An electron in a hard sphere with an electric field and a magnetic field

In atomic units and without spin, H = ½(p + A)² + 20z, with A = 5(−y, x, 0), in the continuum ball r < 1, with ψ = 0 at its wall. Enclose E, the lowest level with L_z = 0. Levels are counted within that sector.

Bounds are rounded outwards (lower ones and floors down, upper ones up). Gaps come from the printed numbers.

Split off U = 20z + 12.5(x² + y²), which is at least −20 in the ball. The rest, including 5L_z, separates, and local energies bound its first levels:
level | orbital | at least | with U = −20
1 | 1s | 4.93 | −15.07
2 | 2p | 10.09 | −9.91
3 | 3d | 16.60 | −3.40
4 | 2s | 19.73 | −0.27
5 | 4f | 24.41 | 4.41
6 | 3p | 29.83 | 9.83
7 | 5g | 33.47 | 13.47

Try f = (1 − r)Y(0, 0), where Y(ℓ, m) are normalized spherical harmonics with Condon–Shortley signs.
  zY(0, 0) = r[(√3/3)Y(1, 0)], and ⟨r⟩ = 1/2.
  (x² + y²)Y(0, 0) = r²[(2/3)Y(0, 0) − (2√5/15)Y(2, 0)], and ⟨r²⟩ = 2/7.
With ⟨½p²⟩ = 5, E ≤ 5 + 50/21 ≤ 7.39, and the variance is 48.54. Temple's bound E ≥ ⟨H⟩ − variance/(ρ − ⟨H⟩) needs a floor ρ under level 2 but above ⟨H⟩, and −9.91 is too low.

To raise it, replace U by sU − 20(1 − s), so that every level rises with s. A floor ρ for one level then stays valid at larger s. There, each negative root of (H − ρ)v = μ(H − ρ)²v in a basis gives a floor ρ + 1/μ for one of the levels below (Lehmann). With 105 polynomials, and each s chosen beforehand from their Ritz values:
s | floor used | new floors, from level 1 | seconds, given the matrices
0.15 | 13.47 for level 7 | −11.89, −6.63, −0.02, 3.10, 7.85, 13.09 | 0.008
0.35 | 13.09 for level 6 | −8.16, −2.29, 4.46, 7.48, 12.43 | 0.006
0.55 | 12.43 for level 5 | −4.92, 1.95, 8.89, 11.70 | 0.008
0.65 | 11.70 for level 4 | −3.44, 4.00, 11.07 | 0.006
1 | 11.07 for level 3 | 1.23, 10.74 | 0.006
With ρ = 10.74 as the floor for level 2, the single function f gives E ≥ 7.381 − 48.54/3.359 ≥ −8. Three orthogonal functions, each normalized, do better:
function | row of H | row of H² | coefficient
(1 − r)Y(0, 0) | 7.38, 6.17, −1.29 | 103.02, 122.93, 0.94 | 10
r(1 − r)Y(1, 0) | 6.17, 12.58, 6.67 | 122.93, 297.58, 212.12 | −4
r²(1 − r)Y(2, 0) | −1.29, 6.67, 21.03 | 0.94, 212.12, 702.75 | 1
That mixture has ⟨H⟩ ≈ 387.55/117 ≈ 3.31, ⟨H²⟩ ≈ 4253.47/117 ≈ 36.35 and variance 25.4, so −0.2 ≤ E ≤ 3.4.

Lehmann's lower bound is Temple's for the best mixture. Here it and Ritz's upper bound use polynomials in r, x, y and z that vanish at the wall, and Δ ≈ 9.51 is the distance to level 2.
degree | functions | Lehmann from 10.74 | Ritz | gap/Δ | seconds, given the matrices
1 | 1 | −8 | 8 | 1.7 | 0.005
2 | 3 | −0.5 | 3.3 | 0.40 | 0.004
3 | 6 | 0.97 | 1.80 | 0.087 | 0.004
4 | 10 | 1.20 | 1.36 | 0.017 | 0.003
5 | 15 | 1.230 | 1.253 | 0.0024 | 0.006
7 | 28 | 1.23396 | 1.23458 | 6.5e-5 | 0.004
9 | 45 | 1.234366 | 1.234387 | 2.2e-6 | 0.005
11 | 66 | 1.234385269 | 1.234385350 | 8.5e-9 | 0.006
The first floor, −9.91, is below E itself.

The best function has ⟨z⟩ ≈ −0.456 (f has 0) and ⟨x² + y²⟩ ≈ 0.122 (f has 0.190), and its largest weights are 0.4752 on Y(0, 0), 0.3948 on Y(1, 0), 0.1102 on Y(2, 0), 0.0177 on Y(3, 0) and 0.0019 on Y(4, 0) (uncertified).

Scaling the applied fields:
factor | steps in s | level 2's floor before | after | lower | upper
0.1 | 1 | 8.09 | 10.11 | 4.8859 | 4.8860
0.3 | 1 | 4.09 | 10.23 | 4.5106 | 4.5107
0.7 | 4 | −3.91 | 10.59 | 2.9107 | 2.9108
1 | 5 | −9.91 | 10.74 | 1.2343 | 1.2344
1.3 | 7 | −15.91 | 9.54 | −0.6982 | −0.6981